Ground-state phase diagram of the Ising model on the honeycomb bilayer

The infinite honeycomb bilayer consists of the integer points (x, y, z) with z = 0 or 1 and x − y not divisible by 3, with metric R² = x² + xy + y² + z². Each site has a spin σ = ±1, and H = Σ J σᵢσⱼ, counting each pair once, with couplings labelled by symmetry class.

class | R² | example | pairs per site
1 | 1 | (1,0,0) to (0,1,0), Δz = 0 | 3/2
1′ | 1 | (1,0,0) to (1,0,1), Δz = ±1 | 1/2
3 | 3 | (2,0,0) to (0,1,0) | 3
4 | 4 | (0,1,0) to (2,0,1), Δz = ±1 | 3

Bound the ground-state energy per site, E₀, for all real J₁, J₁′, J₃ and J₄.

With spatial averages C = ⟨σᵢσⱼ⟩, the energy per site is E = (3/2)J₁C₁ + (1/2)J₁′C₁′ + 3J₃C₃ + 3J₄C₄. An inequality that holds in every state of a small cluster can be averaged over all the cluster's symmetry images. That makes it a linear constraint on these moments in any configuration, periodic or not. Below, a, b, c, … are the values on a cluster's sites, in order, and brackets give the classes of their pairs.

On the triangle a (1,0,0), b (2,0,0), c (0,1,0) [ab, ac in class 1; bc in 3], ⟨(b+c−a)²⟩ = 3 − 4C₁ + 2C₃ ≥ 1, as the sum is odd, so L₁ = 1 − 2C₁ + C₃ ≥ 0.
On the right triangle a (2,0,0), b (0,1,0), c (0,1,1) [bc in 1′; ab in 3; ac in 4], (a−b+c)² ≥ 1 gives L₂ = 1 − C₁′ − C₃ + C₄ ≥ 0.
On (1,−1,0), (0,1,0), (2,0,1) [ab in 3; ac, bc in 4], (a+b−c)² ≥ 1 gives L₃ = 1 + C₃ − 2C₄ ≥ 0.
On the sites of L₃, (a+b+c)² ≥ 1 gives L₄ = 1 + C₃ + 2C₄ ≥ 0.
On (1,−1,0), (2,0,0), (0,1,0) [all pairs in class 3], (a+b+c)² ≥ 1 gives L₅ = 1 + 3C₃ ≥ 0.
On the sites of L₂, (b+c−a)² ≥ 1 gives L₆ = 1 + C₁′ − C₃ − C₄ ≥ 0.
On the sites of L₁, (a+b+c)² ≥ 1 gives L₇ = 1 + 2C₁ + C₃ ≥ 0.
On a (1,−1,0), b (2,0,0), c (0,1,0), d (2,0,1), e (0,1,1) [bd, ce in 1′; ab, ac, bc, de in 3; ad, ae, be, cd in 4], ⟨(a+b+c−d−e)²⟩ = 5 − 4C₁′ + 8C₃ − 8C₄ ≥ 1, so L₈ = 1 − C₁′ + 2C₃ − 2C₄ ≥ 0.
On the sites of L₈, ⟨(a+b+c+d+e)²⟩ = 5 + 4C₁′ + 8C₃ + 8C₄ ≥ 1, so L₉ = 1 + C₁′ + 2C₃ + 2C₄ ≥ 0.
On a (1,−1,0), b (1,0,0), c (2,0,0), d (0,1,0), e (1,−1,1), f (1,0,1), g (2,0,1), k (0,1,1), add these lines, whose means follow the arrows:
  −2(ab + bc + bd + ef + fg + fk) → −12C₁
  2bf − 2(ae + cg + dk) → −4C₁′
  3(ac + ad + cd + eg + ek + gk) → 18C₃
  −2(ag + ak + ce + ck + de + dg) → −12C₄
Over 2⁸ states the least sum is −10, so L₁₀ = 5 − 6C₁ − 2C₁′ + 9C₃ − 6C₄ ≥ 0.
On the sites of L₁₀, add:
  −2(ab + bc + bd + ef + fg + fk) → −12C₁
  2(ae + cg + dk) − 2bf → 4C₁′
  3(ac + ad + cd + eg + ek + gk) → 18C₃
  2(ag + ak + ce + ck + de + dg) → 12C₄
Over 2⁸ states the least sum is −10, so L₁₁ = 5 − 6C₁ + 2C₁′ + 9C₃ + 6C₄ ≥ 0.
On the sites of L₁₀, add:
  2(ab + bc + bd + ef + fg + fk) → 12C₁
  2bf − 2(ae + cg + dk) → −4C₁′
  3(ac + ad + cd + eg + ek + gk) → 18C₃
  −2(ag + ak + ce + ck + de + dg) → −12C₄
Over 2⁸ states the least sum is −10, so L₁₂ = 5 + 6C₁ − 2C₁′ + 9C₃ − 6C₄ ≥ 0.
On the sites of L₁₀, add:
  2(ab + bc + bd + ef + fg + fk) → 12C₁
  2(ae + cg + dk) − 2bf → 4C₁′
  3(ac + ad + cd + eg + ek + gk) → 18C₃
  2(ag + ak + ce + ck + de + dg) → 12C₄
Over 2⁸ states the least sum is −10, so L₁₃ = 5 + 6C₁ + 2C₁′ + 9C₃ + 6C₄ ≥ 0.

These enclose a polytope with 12 vertices. As E is linear, its least value at a vertex bounds E₀ from below.

vertex | k with Lₖ = 0 | C₁ | C₁′ | C₃ | C₄ | E
I | 1, 2, 3, 6, 8, 10 | 1 | 1 | 1 | 1 | (3J₁ + J₁′ + 6J₃ + 6J₄)/2
II | 1, 2, 4, 6, 9, 11 | 1 | −1 | 1 | −1 | (3J₁ − J₁′ + 6J₃ − 6J₄)/2
III | 2, 3, 6, 7, 8, 12 | −1 | 1 | 1 | 1 | (J₁′ + 6J₃ + 6J₄ − 3J₁)/2
IV | 2, 4, 6, 7, 9, 13 | −1 | −1 | 1 | −1 | (6J₃ − 3J₁ − J₁′ − 6J₄)/2
V | 1, 2, 4, 5, 8, 10, 11 | 1/3 | 1 | −1/3 | −1/3 | (J₁ + J₁′ − 2J₃ − 2J₄)/2
VI | 1, 3, 5, 6, 9, 10, 11 | 1/3 | −1 | −1/3 | 1/3 | (J₁ − J₁′ − 2J₃ + 2J₄)/2
VII | 2, 4, 5, 7, 8, 12, 13 | −1/3 | 1 | −1/3 | −1/3 | (J₁′ − J₁ − 2J₃ − 2J₄)/2
VIII | 3, 5, 6, 7, 9, 12, 13 | −1/3 | −1 | −1/3 | 1/3 | (2J₄ − J₁ − J₁′ − 2J₃)/2
IX | 4, 5, 9, 11 | 1/9 | 1/3 | −1/3 | −1/3 | (J₁ + J₁′ − 6J₃ − 6J₄)/6
X | 3, 5, 8, 10 | 1/9 | −1/3 | −1/3 | 1/3 | (J₁ − J₁′ − 6J₃ + 6J₄)/6
XI | 4, 5, 9, 13 | −1/9 | 1/3 | −1/3 | −1/3 | (J₁′ − J₁ − 6J₃ − 6J₄)/6
XII | 3, 5, 8, 12 | −1/9 | −1/3 | −1/3 | 1/3 | (6J₄ − J₁ − J₁′ − 6J₃)/6

Periodic structures realize these:
I: σ = +1 everywhere.
II: σ = −1 only where z ≡ 1 mod 2 (4-site cell).
III: σ = −1 only where x − y ≡ 1 mod 3 (4-site cell).
IV: σ = −1 only where x − y + z ≡ 0, 1 mod 3 (4-site cell).
V: σ = −1 only where x − y ≡ 1, 2 mod 6 (8-site cell).
VI: σ = −1 only where x − y + 2z ≡ 0, 1, 2 mod 6 (8-site cell).
VII: σ = −1 only where x + y ≡ 0 mod 2 (8-site cell).
VIII: σ = −1 only where x + y + z ≡ 0 mod 2 (8-site cell).
IX: σ = −1 only where 3y + z ≡ 0, 1, 3 mod 9 (12-site cell).
X: σ = −1 only at (0,1,0), (0,2,0), (1,0,1), (2,0,1), with periods (3,0,0), (0,3,0) (12-site cell).
XI: σ = −1 only at (0,1,0), (0,2,0), (1,2,0), (0,1,1), (2,1,1), (0,2,1), with periods (3,0,0), (0,3,0) (12-site cell).
XII: σ = −1 only at (1,0,0), (2,0,0), (0,1,0), (0,1,1), (0,2,1), (1,2,1), with periods (3,0,0), (0,3,0) (12-site cell).

As all 12 are realized, the bound is always exact. A realized vertex is a ground state wherever no adjacent vertex (in brackets) is lower, for example:
X: 2J₁ + J₁′ + 6J₃ + 3J₄ ≥ 0 (I), J₁ + 2J₁′ ≥ 6J₄ (V), J₁ ≥ J₁′ (VI), J₁ ≤ 0 (XII).
XI: 6J₃ ≥ 2J₁ + J₁′ + 3J₄ (IV), J₁′ ≥ J₁ (VII), 6J₄ ≥ J₁ + 2J₁′ (VIII), J₁ ≥ 0 (IX).
XII: J₁′ + 6J₃ + 3J₄ ≥ 2J₁ (III), 2J₁′ ≥ J₁ + 6J₄ (VII), J₁ + J₁′ ≤ 0 (VIII), J₁ ≥ 0 (X).

The last table starts from the box in which each moment has its own range, and admits the Lₖ by cluster size. It counts the region's vertices and those that a structure realizes. The searches whose results were kept took 0.7 s.

inequalities | vertices | realized | relative volume
none | 16 | 4 | 9.11
up to 3 sites | 12 | 8 | 1.24
up to 5 sites | 12 | 8 | 1.01
up to 8 sites | 12 | 12 | 1.00